A ground-state bootstrap for a spin-½ chain with YIY, XX, XZ and ZX terms

Each site n ∈ ℤ has a spin ½, with Pauli matrices Xₙ, Yₙ, Zₙ, and

H = Σₙ [−YₙYₙ₊₂ − XₙXₙ₊₁ + XₙZₙ₊₁ + ZₙXₙ₊₁].

Without a trial state, bound ⟨ZₙZₙ₊₁⟩ and the energy per site, e, in every translation-invariant ground state.

Bounds are rounded outwards (lower ones down, upper ones up). Widths and percentages come from the printed bounds.

A ground state is stationary and no local operator A can lower its energy, so ⟨[H, A]⟩ = 0 and ⟨A†[H, A]⟩ ≥ 0. Here

[H, Xₙ] = 2i(Xₙ₋₁Yₙ + YₙXₙ₊₁ + Yₙ₋₂Zₙ + ZₙYₙ₊₂),
[H, Yₙ] = 2i(−Xₙ₋₁Xₙ − Xₙ₋₁Zₙ + Zₙ₋₁Zₙ − XₙXₙ₊₁ − ZₙXₙ₊₁ + ZₙZₙ₊₁),
[H, Zₙ] = 2i(Xₙ₋₁Yₙ − Zₙ₋₁Yₙ + YₙXₙ₊₁ − YₙZₙ₊₁ − Yₙ₋₂Xₙ − XₙYₙ₊₂).

A semidefinite program over locally translation-invariant density matrices on four spins gives only ⟨ZₙZₙ₊₁⟩ ≥ −1. Each line adds one equation, or the real part of one inequality, rescaled and with its strings translated to the origin. It was picked for its gain and brevity, from up to 12 violated ones tried at that step. Its value at the previous optimum and the program's new bound follow.
- A = Y₁: ⟨2X₁X₂ + X₁Z₂ + Z₁X₂ − 2Z₁Z₂⟩ = 0 (was 2.00), and now ⟨ZₙZₙ₊₁⟩ ≥ −0.775.
- A = 2Y₁ − 2Y₂ + iZ₁X₂: ⟨9X₁X₂ − 4X₁Z₂ + 2Y₁Y₂ − 5Z₁X₂ + 4Z₁Z₂ − 2X₁X₃ + 2Y₁Y₃ + 4Z₁X₃⟩ ≥ 2 (was −5.42), and now ⟨ZₙZₙ₊₁⟩ ≥ −0.686.
- A = X₂ + 2Z₂ + 2iY₁X₂: ⟨24X₁X₂ − X₁Z₂ − 8Y₁Y₂ − 17Z₁X₂ + 12Z₁Z₂ + 18Y₁Y₃ − 8Y₁Y₄⟩ ≥ 0 (was −2.89), and now ⟨ZₙZₙ₊₁⟩ ≥ −0.671.
- A = Y₁ − Y₂: ⟨2X₁X₂ − X₁Z₂ − Z₁X₂ + Z₁Z₂⟩ ≥ 0 (was −0.34), and now ⟨ZₙZₙ₊₁⟩ ≥ −0.641.

Starting afresh from ⟨ZₙZₙ₊₁⟩ ≤ 1:
- A = X₂ − 2Z₂ − iZ₁Y₂: ⟨3X₁X₂ − 2X₁Z₂ − 3Z₁X₂ − 2Z₁Z₂ + 6Y₁Y₃ + Z₁X₃ − 2Z₁Z₃⟩ ≥ 2 (was −4.00), and now ⟨ZₙZₙ₊₁⟩ ≤ 0.728.
- A = Y₁: ⟨2X₁X₂ + X₁Z₂ + Z₁X₂ − 2Z₁Z₂⟩ = 0 (was −0.85), and now ⟨ZₙZₙ₊₁⟩ ≤ 0.675.
- A = 2X₂ − iX₁Y₂ + iY₁Z₂: ⟨2X₁X₂ − 5X₁Z₂ + Y₁Y₂ − 5Z₁X₂ − 3X₁X₃ + 6Y₁Y₃ + Z₁X₃ − Z₁Z₃ + 2Y₁Y₄⟩ ≥ 2 (was 0.05), and now ⟨ZₙZₙ₊₁⟩ ≤ 0.554.
- A = 2Y₁ + 2Y₂ + iX₁X₂: ⟨8X₁X₂ − 13X₁Z₂ − 4Y₁Y₂ − 13Z₁X₂ − 4Z₁Z₂ − 4X₁X₃ + 2Y₁Y₃⟩ ≥ 4 (was −2.39), and now ⟨ZₙZₙ₊₁⟩ ≤ 0.545.

Starting afresh from e ≤ 2.001:
- A = 2Y₁ + 2iX₁X₂ + iZ₁X₂: ⟨7X₁X₂ − 9X₁Z₂ − 4Y₁Y₂ − 10Z₁X₂ − 6X₁X₃ + 10Y₁Y₃ + 2Z₁X₃⟩ ≥ 6 (was −24.00), and now e ≤ 0.108.
- A = Z₁ + 2iY₁Z₂ + iZ₁Y₂: ⟨12X₁X₂ − 15X₁Z₂ − 7Z₁X₂ − 2Z₁Z₂ + 8X₁X₃ + 12Y₁Y₃ − 4Z₁X₃ − 4Z₁Z₃⟩ ≥ 4 (was −10.18), and now e ≤ −0.129.
- A = Z₁ − iY₁X₂ − iZ₁Y₂: ⟨3X₁X₂ − X₁Z₂ + Y₁Y₂ − 4Z₁X₂ + Z₁Z₂ − X₁Z₃ + 3Y₁Y₃ + Z₁X₃ + Z₁Z₃⟩ ≥ 1 (was −2.48), and now e ≤ −0.299.

The state may be averaged over complex conjugation and over the Pauli strings that commute with H, which settles many equations. With the remaining ones that fit the window (for single strings A within it), and the inequalities of all A on k adjacent spins, the bounds are as follows. Widths are those of e, relative to the estimate |e| ≈ 1.76705 from the trial state below.

spins | k | equations | ⟨ZₙZₙ₊₁⟩ | e | width / |e| | time
3 | 1 | 1 | −0.739 to 0.675 | −2.001 to 0.001 | 113% | 0.09 s
4 | 2 | 2 | −0.555 to 0.450 | −2.001 to −0.625 | 78% | 0.1 s
5 | 3 | 16 | −0.254 to 0.292 | −1.839 to −0.906 | 53% | 0.7 s
6 | 3 | 56 | −0.214 to 0.266 | −1.839 to −0.915 | 52% | 8 s

A matrix-product state of bond dimension 32 has ⟨ZₙZₙ₊₁⟩ = 0.0861 and proves e ≤ −1.76705. On six spins:

conditions | ⟨ZₙZₙ₊₁⟩
equations only | −0.497 to 0.474
equations, k = 1 | −0.497 to 0.414
equations, k = 2 | −0.384 to 0.291
equations, k = 3 | −0.214 to 0.266
e ≤ −1.76705 only | −0.254 to 0.264
equations, k = 3, e ≤ −1.76705 | −0.059 to 0.114

On six spins positivity alone gives e ≥ −1.839, and commutators add nothing to these digits. Without a trial state, the best bounds are −0.214 ≤ ⟨ZₙZₙ₊₁⟩ ≤ 0.266 and −1.839 ≤ e ≤ −0.915. They come from the first table's row for six spins. The programs' certificates are not printed.